A quantum dot of 18 unit cubes in three layers

Layer 1:
· · · ·
A · · ·
B C · ·

Layer 2:
· D E ·
F G H I
J K L ·

Layer 3:
M N · ·
O P Q ·
· R · ·

Layers are stacked along z, with x to the right and y up the page. Bound the lowest eigenvalue λ of the continuum −∇² in the union of A to R, with ψ = 0 on its surface. Then bound the probabilities of some well-occupied cubes.

Bounds, including those on probabilities, are rounded outwards (lower ones down, upper ones up). Gaps and the probabilities' ranges come from the printed bounds.

Enlarging the dot lowers λ, so the enclosing 4×3×3 box gives λ ≥ π²(1/16 + 1/9 + 1/9) ≥ 2.810. The ball of the same volume 18, with a radius just under 1.6258, lies lower too (Faber–Krahn), so λ ≥ π²/1.6258² ≥ 3.733. Along a wall-to-wall chord of length ℓ, the kinetic energy is at least π²/ℓ² per unit probability. Summed over the axis-parallel chords through a point, 1/ℓ² is 1/9 + 1/9 + 1/9 = 1/3 in K; 1/16 + 1/9 + 1/4 = 61/144 in F, G and H; 1/9 + 1/9 + 1/4 = 17/36 in O and P; 1/9 + 1/4 + 1/4 = 11/18 in D, J and N; 1/4 + 1/4 + 1/4 = 3/4 in B; 1/9 + 1/9 + 1 = 11/9 in L and R; and no less in A, C, E, I, M and Q. So λ ≥ π²/3 ≥ 3.289.

A plane section, which costs at least its own lowest level (certified separately), can replace two of the chords. Each cube then pays for its section and for the chord normal to it.

normal | sections and their lower bounds | a cheapest cube | λ ≥
x | CDGKNPR 3.47; ABFJMO 4.66; EHLQ 8.10; I 19.73 | G: 3.47 + π²/16 | 4.08
y | AFGHIOPQ 3.41; BCJKLR 4.31; DEMN 8.58 | G: 3.41 + π²/9 | 4.50
z | DEFGHIJKL 2.57; MNOPQR 4.31; ABC 9.58 | F: 2.57 + π²/9 | 3.66

The inscribed 2×3×1 box DEGHKL gives λ ≤ 49π²/36 ≤ 13.44. A better trial state mixes the normalized ground states of four boxes, each extended by zero: u₁ on DEGHKL (2×3×1, level 13.44), u₂ on DGKNPR (1×3×2, level 13.44), u₃ on FGHJKL (3×2×1, level 13.44) and u₄ on FGHOPQ (3×1×2, level 13.44). Where they overlap, (∫uᵢuⱼ, ∫∇uᵢ·∇uⱼ) is (0.360, 2.18) for u₁u₂ and u₃u₄; (0.656, 7.92) for u₁u₃; (0.348, 1.63) for u₁u₄ and u₂u₃; (0.512, 2.40) for u₂u₄. These are rounded to the safe side, and ψ = u₁ + 2u₂ + u₃ + 2u₄ has ∫ψ² ≥ 21.072 and ∫|∇ψ|² ≤ 199.92, so λ ≤ 9.488.

Hersch's method gives each shared face its own number p, and adds p∫ψ² over that face to the energy on one side and −p∫ψ² on the other, which changes nothing in total. Each cube then separates into intervals with these Robin coefficients at their ends (∞ at walls), and λ is at least the lowest cube's level. The table gives each interval's two coefficients and its ground state, with rounded constants and coordinates measured within the cube, and adds up the exact levels, each rounded down.

cube | x ends: ground state | y | z | level ≥
A | (∞, ∞): sin(πx) | (−1, ∞): (1−y) | (∞, −2): sinh(1.92z) | 9.86 − 3.67 = 6.19
B | (∞, 0.5): sin(1.84x) | (∞, 1): sin(2.03y) | (∞, −1.4): sinh(1.14z) | 3.37 + 4.11 − 1.31 = 6.17
C | (−0.5, ∞): sin(1.17(1−x)) | (∞, ∞): sin(πy) | (∞, −2.3): sinh(2.25z) | 1.35 + 9.86 − 5.06 = 6.15
D | (∞, 1.6): sin(2.20x) | (−1.3, ∞): sinh(0.978(1−y)) | (∞, 0): sin(πz/2) | 4.83 − 0.96 + 2.46 = 6.33
E | (−1.6, ∞): sinh(1.43(1−x)) | (−1.5, ∞): sinh(1.29(1−y)) | (∞, ∞): sin(πz) | −2.04 − 1.66 + 9.86 = 6.16
F | (∞, −0.7): sin(0.921x) | (0.7, ∞): sin(1.92(1−y)) | (2, 0.4): sin(1.30z + 0.57) | 0.84 + 3.68 + 1.67 = 6.19
G | (0.7, 1.1): cos(1.24x − 0.51) | (0.4, 1.3): cos(1.17y − 0.33) | (∞, 0.4): sin(1.79z) | 1.53 + 1.36 + 3.20 = 6.09
H | (−1.1, 3.6): sinh(0.903(1−x) + 0.26) | (1.4, 1.5): cos(1.52y − 0.74) | (∞, 1.4): sin(2.15z) | −0.82 + 2.31 + 4.61 = 6.10
I | (−3.6, ∞): sinh(3.59(1−x)) | (∞, ∞): sin(πy) | (∞, ∞): sin(πz) | −12.93 + 9.86 + 9.86 = 6.79
J | (∞, −0.7): sin(0.921x) | (∞, −0.7): sin(0.921y) | (1.4, ∞): sin(2.15(1−z)) | 0.84 + 0.84 + 4.61 = 6.29
K | (0.7, 1.7): cos(1.37x − 0.47) | (∞, −0.4): sin(1.26y) | (2.3, 1.4): cos(1.65z − 0.95) | 1.86 + 1.59 + 2.72 = 6.17
L | (−1.7, ∞): sinh(1.55(1−x)) | (∞, −1.4): sinh(1.14y) | (∞, ∞): sin(πz) | −2.42 − 1.31 + 9.86 = 6.13
M | (∞, −1.5): sinh(1.29x) | (−1.6, ∞): sinh(1.43(1−y)) | (∞, ∞): sin(πz) | −1.66 − 2.04 + 9.86 = 6.16
N | (1.5, ∞): sin(2.17(1−x)) | (−1.3, ∞): sinh(0.978(1−y)) | (0, ∞): cos(πz/2) | 4.72 − 0.96 + 2.46 = 6.22
O | (∞, −1.1): sinh(0.553x) | (∞, 1.6): sin(2.20y) | (−0.4, ∞): sin(1.26(1−z)) | −0.31 + 4.83 + 1.59 = 6.11
P | (1.1, 1.7): cos(1.49x − 0.64) | (1.7, 1.3): cos(1.54y − 0.84) | (−0.4, ∞): sin(1.26(1−z)) | 2.21 + 2.36 + 1.59 = 6.16
Q | (−1.7, ∞): sinh(1.55(1−x)) | (∞, ∞): sin(πy) | (−1.4, ∞): sinh(1.14(1−z)) | −2.42 + 9.86 − 1.31 = 6.13
R | (∞, ∞): sin(πx) | (∞, −1.7): sinh(1.55y) | (−1.4, ∞): sinh(1.14(1−z)) | 9.86 − 2.42 − 1.31 = 6.13

Hence λ ≥ 6.09, set by G, which beats the planes' 4.50. Subdividing tightens this. Each row below uses the optimal p on its grid for the lower bound, and Rayleigh–Ritz with piecewise triquadratic functions for the upper one. Graded parts grow as 1:3:5 from both ends.

parts per side | numbers p | functions | lower | upper | gap/upper | time
1 | 27 | 55 | 6.17 | 7.53 | 18% | 20 ms
2 equal | 324 | 759 | 6.49 | 7.35 | 12% | 60 ms
4 equal | 3024 | 7567 | 6.82 | 7.26 | 6.1% | 0.8 s
4 graded | 3024 | 7567 | 6.93 | 7.22 | 4.0% | 0.8 s
6 graded | 10692 | 27335 | 7.05 | 7.21 | 2.2% | 8.7 s

Add a potential ±v where the ground state has probability P. As a trial state it gives λ(±v) ≤ λ ± vP, so with λ ≤ 7.21, Hersch's lower bounds on λ(+v) and λ(−v) confine P.

place | v | λ(+v) ≥ | λ(−v) ≥ | proved range of P | best trial state
G | 5 | 8.11 | 5.08 | 18.0% to 42.6% | 30.7%
P | 5 | 7.63 | 5.50 | 8.4% to 34.2% | 20.0%
K | 5 | 7.31 | 5.92 | 2.0% to 25.8% | 11.2%